Error bounds on the spin population of C5 in triplet tetramethyleneethane

Tetramethyleneethane, C₆H₈, is the planar all-trans zigzag CH₂–C(CH₂)–C(CH₂)–CH₂, numbered 1 to 4 in that order, with C5 on C2 and C6 on C3. Its chain bonds lie in the yz plane at ±30° to +y, with the even atoms towards +z, and all its angles are 120°. Its bonds, and their symmetric copies, are C1–C2 = 1.40, C2–C3 = 1.53, C2–C5 = 1.40 and C–H = 1.09 Å. Ĥ is the Coulomb Hamiltonian of 6 π electrons (38 more are frozen) in 6 orbitals: π₁² π₂² π₃¹ π₄¹ of Hartree–Fock (ROHF) in cc-pVDZ, and the 2 virtual π combinations closest to the STO-3G space. Its rounded integrals define a finite-basis problem, not the continuum one. Energies are in mEh, with totals counted from E(ROHF) = −231.740 Eh. The spin-averaged Fock levels are π₁ −466 (30% each on C2 and C3), π₂ −359 (19% each on C2 and C3), π₃ −117, π₄ −91, π₅ 266 (20% each on C2 and C3) and π₆ 419 (31% each on C2 and C3). Percentages are uncertified weights of orbitals on atoms and, below, of vectors in excitations i → a of the ROHF determinant (only the largest are listed).

ψ is the lowest of 99 ³Bu states (in C₂h), and A is the spin population of C5, n↑ − n↓ on that atom for the largest S_z, averaged over its C₂h images. Operators are projected on these states. Atomic orbitals are the valence STO-3G functions, projected on the active orbitals and Löwdin-orthogonalized. Enclose ⟨A⟩ in ψ from the means E, a and standard deviations σ, Δ of Ĥ, A in trial states φ: Ritz vectors in the Hartree–Fock determinant's Krylov spaces. A sharp floor under the second level may be used. Bounds are rounded outwards. Widths are taken from the printed bounds; other table entries, intermediate steps and diagnostics use unrounded values.

As an exception, ratios quoted in the text come from the printed numbers. Bounds on sin θ are rounded up, and the worst-case cos θ down.

The one-electron matrix of n↑ has the rounded eigenvalues 0 (×4), 0.5 (×2). Filling the unrounded ones from either end with 4 up spins and 2 down spins gives A₋ = −1 ≤ A ≤ A₊ = 1. Shell by shell, ROHF gives 0.2500 (π₃) + 0.2500 (π₄) ≈ 0.500. The determinant's Δ² = 0.393² is 25% π₂ → π₃, 24% π₄ → π₅ and 16% π₁ → π₄, and its σ² = 207² is 21% π₁ π₂ → π₅ π₆, 18% π₁ → π₅ and 17% π₂ → π₆. The second ³Bu level (55% π₂ → π₃), rounded down, is β = 44. A verified Cholesky factorization of Ĥ − β plus a rank-one term proves that only ψ lies below it (this step needs the whole matrix, and is not timed below).

Write ψ = φ cos θ + χ sin θ, with χ ⊥ φ. Any admixture of levels above β adds to the spread of φ's energy, so (Temple, Eckart) tan θ ≤ σ/(β − E), which for Krylov 2 is 93.61/(44 + 64.3): at worst, sin θ = 0.654 and cos θ = 0.7564. If B ⪰ 0 has mean b in φ, Cauchy–Schwarz gives ⟨B⟩ ≥ ⟨ψ|B|φ⟩²/b ≥ (b cos θ − Δ sin θ)²/b for a positive bracket (Weinhold). Here a = 0.558 and Δ = 0.4115. For B = A + 1 the bracket is 1.558×0.7564 − 0.4115×0.654 = 0.909, so ⟨A⟩ ≥ −1 + 0.909²/1.558 ≈ −0.47. For B = 1 − A the bracket is 0.442×0.7564 − 0.4115×0.654 = 0.065, which adds next to nothing to A₊.

The same steps for each trial state, with the milliseconds taken to find it, give:
φ | dimension | ms | E | σ | a | Δ | sin θ ≤ | lower | upper
ROHF | 1 | <0.1 | 0.0 | 207 | 0.500 | 0.393 | 0.979 | A₋ | A₊
Krylov 2 | 2 | 0.2 | −64.3 | 93.6 | 0.558 | 0.412 | 0.654 | −0.47 | A₊
Krylov 4 | 4 | 0.3 | −74.3 | 11.2 | 0.575 | 0.418 | 0.0942 | 0.48 | 0.66
Krylov 6 | 6 | 0.5 | −74.5 | 3.90 | 0.572 | 0.422 | 0.0329 | 0.542 | 0.600
Krylov 8 | 8 | 0.5 | −74.6 | 0.729 | 0.570 | 0.424 | 0.00615 | 0.564 | 0.576
Krylov 12 | 12 | 0.7 | −74.6 | 0.0156 | 0.56990 | 0.424 | 0.000132 | 0.56978 | 0.57001

The ROHF value, 0.50000, is first excluded by Krylov 6, and Krylov 12 proves that correlation in this space raises ⟨A⟩ by 0.06978 to 0.07001. ⟨A⟩ is positive, as Krylov 4 is the first to prove. The width at Krylov 12 is 0.33% of 0.0699, the distance from ROHF's 0.5000 to the uncertified true 0.5699.

Diagonalization (uncertified) gives E₀ = −74.57 and ⟨A⟩ = 0.569897, and locates the slack. For some of the trial states, the table compares the bound on sin θ that an exact E₀ would allow with the true value, and then shows what the error χ is made of and how much it changes ⟨A⟩:
φ | E − E₀ | Eckart's √((E − E₀)/(β − E₀)) | true sin θ | χ | unsigned cosine of χ and (A − a)φ | linear term, sin 2θ ⟨χ, Aφ⟩ | ⟨A⟩ − a
Krylov 2 | 10 | 0.30 | 0.12 | 67% doubles | 0.14 | 0.014 | 0.012
Krylov 4 | 0.22 | 0.044 | 0.026 | 75% doubles | 0.24 | −0.0052 | −0.0053
Krylov 6 | 0.025 | 0.015 | 0.0082 | 56% doubles | 0.28 | −0.0020 | −0.0020
Krylov 8 | 0.00065 | 0.0024 | 0.0010 | 60% doubles | 0.16 | −0.00014 | −0.00014

At Krylov 4, the bound on sin θ is 3.6 times the truth: it allows for an error only 119 above E₀, while the root-mean-square excitation is 438. For Krylov 4, (A − a)φ is 88% singles and χ mainly doubles, and taking the two as parallel overstates the linear term 4.2-fold.

With Krylov 12's sin θ ≤ 0.000132, other observables are bounded too:
observable | range | ROHF | a | Δ | lower | upper
electron repulsion, Σ1/r_ij over pairs of the 6 active electrons (in Eh) | [3.29, 4.8] | 3.6541 | 3.52500 | 0.293 | 3.52492 | 3.52508
kinetic energy, ½Σp² over the 6 active electrons (in Eh) | [5.99, 10.91] | 6.0029 | 6.19518 | 0.557 | 6.19503 | 6.19533

Varying C2–C5, with new orbitals, Krylov 12 gives:
C2–C5 | β − E | σ | sin θ ≤ | range | a | Δ | lower | upper
1.20 Å | 181 | 0.105 | 0.000580 | [−1, 1] | 0.2686 | 0.441 | 0.2681 | 0.2692
1.40 Å | 119 | 0.0156 | 0.000132 | [−1, 1] | 0.56990 | 0.424 | 0.56978 | 0.57001
1.70 Å | 135 | 0.103 | 0.000762 | [−1, 1] | 0.92535 | 0.202 | 0.92504 | 0.92567

So ⟨A⟩ rises at each step from 1.20 Å to 1.70 Å.